The order of levels in an oscillator with a non-polynomial term in three dimensions

(a) A particle in three dimensions has H = −∇² + V with V = r²/2 − 16/(1 + r²)² (ħ²/2m = 1). Let E(n, ℓ) be the level with n radial nodes and angular momentum ℓ ≥ 0. Place E(1, 0) among the nodeless levels E(0, ℓ).
(b) As in (a), with V = r² − 16/(1 + r²)².

Bounds are rounded outwards (lower ones down, upper ones up). Percentages come from the rounded numbers as printed.

(a) Sector ℓ = 0. Here ∇²ψ = ψ″ + 2ψ′/r, with weight r². Put y = 1/(1 + r²) ∈ (0, 1], so that y′ = −2ry², r² = 1/y − 1 and V = 1/(2y) − 1/2 − 16y². Let ξ = P exp(−∫W dr) have one node. States that vanish at ξ's node form a subspace of codimension one, on which Barta's argument works on each side, so E(1, 0) ≥ inf U with U = Hξ/ξ = V + div W − W² + (2WP′ − ∇²P)/P and div W = W′ + 2W/r. W is chosen to cancel the pole, and primes mean d/dr. Take P = y − 2/3 and W = 5ry/2. Then
  2WP′ − ∇²P = 18y³ − 12y² = 18y²(y − 2/3)
  V + div W − W² = 1/(2y) − 1/2 − 15y/4 − 19y²/4
  U = 1/(2y) − 1/2 − 15y/4 + 53y²/4
  y(U − 7/6) = 1/2 − 5y/3 − 15y²/4 + 53y³/4 = (y − 1/3)²(407/96 + 53y/4) + (27/32)(y − 5/27)² ≥ 0
so E(1, 0) ≥ 7/6 > 1.166.

Take φ = y² and the orthogonal χ = (y − 5/8)φ. Matrix elements are taken as (g, Hh) = ∫(g′h′ + Vgh). Averaging over the normalized φ², ⟨yⁿ⁺¹⟩/⟨yⁿ⟩ = (2n + 5)/(2(n + 4)), so ⟨1/y⟩ = 2, ⟨y⟩ = 5/8, ⟨y²⟩ = 7/16, ⟨y³⟩ = 21/64 and ⟨y⁴⟩ = 33/128. Then
  (φ, Hφ) = ⟨1/(2y) − 1/2 + 16y − 32y²⟩ = 1 − 1/2 + 10 − 14 = −7/2
  (φ, Hχ) = ⟨−5/(16y) + 13/16 − 21y/2 + 44y² − 40y³⟩ = −5/8 + 13/16 − 105/16 + 77/4 − 105/8 = −1/4
  (χ, Hχ) = ⟨25/(128y) − 105/128 + 59y/8 − 43y² + 86y³ − 52y⁴⟩ = 25/64 − 105/128 + 295/64 − 301/16 + 903/32 − 429/32 = 23/128
  ‖χ‖² = ⟨25/64 − 5y/4 + y²⟩ = 25/64 − 25/32 + 7/16 = 3/64
The Ritz values solve (E + 7/2)(E − 23/6) = 4/3, so E(0, 0) ≤ 1/6 − √((11/3)² + 4/3) = 1/6 − √133/3 < −3.677 and E(1, 0) ≤ 1/6 + √((11/3)² + 4/3) = 1/6 + √133/3 < 4.011.

Sector ℓ = 1, where ψ = rf(r) times a harmonic and the weight is r⁴. Take f = (1 − 3y/4)φ with φ = y^(11/4), so that f′/φ = r(45y²/8 − 11y/2). Averaging over the normalized φ², ⟨yⁿ⁺¹⟩/⟨yⁿ⟩ = 2(n + 3)/(2n + 11), so ⟨1/y⟩ = 9/4, ⟨y⟩ = 6/11, ⟨y²⟩ = 48/143, ⟨y³⟩ = 32/143 and ⟨y⁴⟩ = 384/2431. Then
  norm = ⟨1 − 3y/2 + 9y²/16⟩ = 1 − 9/11 + 27/143 = 53/143
  kinetic = ⟨121y/4 − 737y²/8 + 5985y³/64 − 2025y⁴/64⟩ = 33/2 − 402/13 + 5985/286 − 12150/2431 = 3660/2431
  potential = ⟨1/(2y) − 5/4 + 33y/32 − 521y²/32 + 24y³ − 9y⁴⟩ = 9/8 − 5/4 + 9/16 − 1563/286 + 768/143 − 3456/2431 = −3227/2992
and E(0, 1) ≤ (3660/2431 − 3227/2992)/(53/143) = 977/848 < 1.153.

Sector ℓ = 3, where ψ = r³f(r) times a harmonic and the weight is r⁸. Here H ≥ inf U with U = V + div W − W² and div W = W′ + 8W/r. For W = 4ry,
  div W = 28y + 8y² and W² = 16y − 16y²
  U = 1/(2y) − 1/2 + 12y + 8y²
  y(U − 14/3) = 1/2 − 31y/6 + 12y² + 8y³ = (y − 1/6)²(95/12 + 8y) + (27/4)(y − 11/54)² ≥ 0
so E(0, 3) ≥ 14/3 > 4.666.

So E(0, 1) < E(1, 0) < E(0, 3), with 1.166 ≤ E(1, 0) ≤ 4.011, a width of 45% of its numerical height above E(0, 0). These bounds don't place E(0, 2). Numerically (uncertified), E(1, 0) ≈ 2.5502, E(0, 0) ≈ −3.7991, E(0, 1) ≈ 1.0408, E(0, 2) ≈ 3.8625 and E(0, 3) ≈ 5.7886.

(b) Sector ℓ = 0. Here ∇²ψ = ψ″ + 2ψ′/r, with weight r². Put y = 1/(1 + r²) ∈ (0, 1], so that y′ = −2ry², r² = 1/y − 1 and V = 1/y − 1 − 16y². Take P = y − 2/3 and W = 5ry/2. Then
  2WP′ − ∇²P = 18y³ − 12y² = 18y²(y − 2/3)
  V + div W − W² = 1/y − 1 − 15y/4 − 19y²/4
  U = 1/y − 1 − 15y/4 + 53y²/4
  y(U − 2) = 1 − 3y − 15y²/4 + 53y³/4 = (y − 2/5)²(247/40 + 53y/4) + (27/40)(y − 2/15)² ≥ 0
so E(1, 0) ≥ 2.

Take φ = y² and the orthogonal χ = (y − 5/8)φ. Averaging over the normalized φ², ⟨yⁿ⁺¹⟩/⟨yⁿ⟩ = (2n + 5)/(2(n + 4)), so ⟨1/y⟩ = 2, ⟨y⟩ = 5/8, ⟨y²⟩ = 7/16, ⟨y³⟩ = 21/64 and ⟨y⁴⟩ = 33/128. Then
  (φ, Hφ) = ⟨1/y − 1 + 16y − 32y²⟩ = 2 − 1 + 10 − 14 = −3
  (φ, Hχ) = ⟨−5/(8y) + 13/8 − 11y + 44y² − 40y³⟩ = −5/4 + 13/8 − 55/8 + 77/4 − 105/8 = −3/8
  (χ, Hχ) = ⟨25/(64y) − 105/64 + 17y/2 − 87y²/2 + 86y³ − 52y⁴⟩ = 25/32 − 105/64 + 85/16 − 609/32 + 903/32 − 429/32 = 15/64
  ‖χ‖² = ⟨25/64 − 5y/4 + y²⟩ = 25/64 − 25/32 + 7/16 = 3/64
The Ritz values solve (E + 3)(E − 5) = 3, so E(0, 0) ≤ 1 − √(4² + 3) = 1 − √19 < −3.358 and E(1, 0) ≤ 1 + √(4² + 3) = 1 + √19 < 5.359.

Sector ℓ = 1, where ψ = rf(r) times a harmonic and the weight is r⁴. Take f = (1 − 2y/3)φ with φ = y³, so that f′/φ = r(16y²/3 − 6y). Averaging over the normalized φ², ⟨yⁿ⁺¹⟩/⟨yⁿ⟩ = (2n + 7)/(2(n + 6)), so ⟨1/y⟩ = 2, ⟨y⟩ = 7/12, ⟨y²⟩ = 3/8, ⟨y³⟩ = 33/128 and ⟨y⁴⟩ = 143/768. Then
  norm = ⟨1 − 4y/3 + 4y²/9⟩ = 1 − 7/9 + 1/6 = 7/18
  kinetic = ⟨36y − 100y² + 832y³/9 − 256y⁴/9⟩ = 21 − 75/2 + 143/6 − 143/27 = 55/27
  potential = ⟨1/y − 7/3 + 16y/9 − 148y²/9 + 64y³/3 − 64y⁴/9⟩ = 2 − 7/3 + 28/27 − 37/6 + 11/2 − 143/108 = −139/108
and E(0, 1) ≤ (55/27 − 139/108)/(7/18) = 27/14 < 1.929.

Sector ℓ = 3, where ψ = r³f(r) times a harmonic and the weight is r⁸. Here H ≥ inf U with U = V + div W − W² and div W = W′ + 8W/r. For W = 5ry,
  div W = 35y + 10y² and W² = 25y − 25y²
  U = 1/y − 1 + 10y + 19y²
  y(U − 53/8) = 1 − 61y/8 + 10y² + 19y³ = 19y(y − 1/4)² + (39/2)(y − 47/208)² + 29/6656 ≥ 0
so E(0, 3) ≥ 53/8 = 6.625.

So E(0, 1) < E(1, 0) < E(0, 3), with 2.000 ≤ E(1, 0) ≤ 5.359, a width of 45% of its numerical height above E(0, 0). These bounds don't place E(0, 2). Numerically (uncertified), E(1, 0) ≈ 3.9704, E(0, 0) ≈ −3.5150, E(0, 1) ≈ 1.7921, E(0, 2) ≈ 5.3549 and E(0, 3) ≈ 8.0464.